Proving the ground-state spin of a linear bridge between formally e_g² and e_g³ ions as the crystal field varies

The cluster has five orbitals and seven electrons, with model parameters in eV:
- ions A and B: orbitals z² and x²−y² at ε = −2, with x²−y² raised by 0.5; U = 4, J = 0.8
- ligand L: orbital z at ε = −3; U = 3
Each atom has Σ εᵢnᵢ + U Σ nᵢ↑nᵢ↓, plus Kanamori's (U − 5J/2)nᵢnⱼ − 2J Sᵢ·Sⱼ + J(c†ᵢ↑c†ᵢ↓cⱼ↓cⱼ↑ + h.c.) for each pair of its orbitals. The hopping −t Σσ (c†ᵢσ cⱼσ + h.c.) has t = 1 for A(z²)–L(z) and B(z²)–L(z).

Let H(λ) be this Hamiltonian with λ eV added to the levels of A(x²−y²) and B(x²−y²). E(S) is the finite model's lowest energy with seven electrons and total spin S. Which spin is lowest at each point of 1.5 ≤ λ ≤ 4?

Lower bounds are rounded down, intervals where the spin is proved are rounded inwards, and those that contain a crossing outwards. Percentages come from the printed intervals.

Values on a grid prove nothing in between, but each E is a minimum of functions linear in λ, and so is concave. It therefore lies above the chord through any two lower bounds, between their points, and below the straight line ⟨H(λ)⟩ of any one trial state, whose slope is that state's occupation of the raised orbitals. The lower bounds below come from verified Cholesky factorizations (the numbers of multiplets are 40 for S = 1/2 and 10 for S = 3/2; 0.04 s in all), and the lines from the lowest state at each point, rounded upwards.

λ | E(1/2) ≥ | line above E(1/2) | E(3/2) ≥ | line above E(3/2)
1.5 | 0.2649 | −2.735 + 2.0001λ | 0.1846 | −2.8153 + 2.0001λ
2 | 1.2649 | −2.735 + 2.0001λ | 1.1846 | −2.8153 + 2.0001λ
2.15 | 1.5254 | −0.7308 + 1.0495λ | 1.4846 | −2.8153 + 2.0001λ
4 | 3.4279 | −0.6374 + 1.0164λ | 5.1846 | −2.8153 + 2.0001λ

Between λ = 2.15 and 4, the chord under E(1/2) minus the line −2.8153 + 2.0001λ above E(3/2) goes from 0.040485 to −1.7572, which gives S = 3/2 from 2.15 up to 2.1916. Between λ = 4 and 2.15, the chord under E(3/2) minus the line −0.6374 + 1.0164λ above E(1/2) goes from 1.7564 to −0.06326, which gives S = 1/2 from 4 down to 2.215. The points were chosen one at a time, each near the middle of a long stretch that was still open. Using every interval's chords and the lines from its two ends, they decide this much:

point added | proved | share of the range left open
1.5 and 4 | S = 3/2 on (1.5, 1.6); S = 1/2 on (2.22, 4) | 25%
2 | S = 3/2 on (1.5, 2.08); S = 1/2 on (2.22, 4) | 5.6%
2.15 | S = 3/2 on (1.5, 2.1916); S = 1/2 on (2.1932, 4) | 0.064%

The quartet and the doublet cross somewhere in 2.1916 ≤ λ ≤ 2.1932. At λ = 2.15 their lines' slopes are 2.0001 and 1.0495, so raising λ favours the doublet.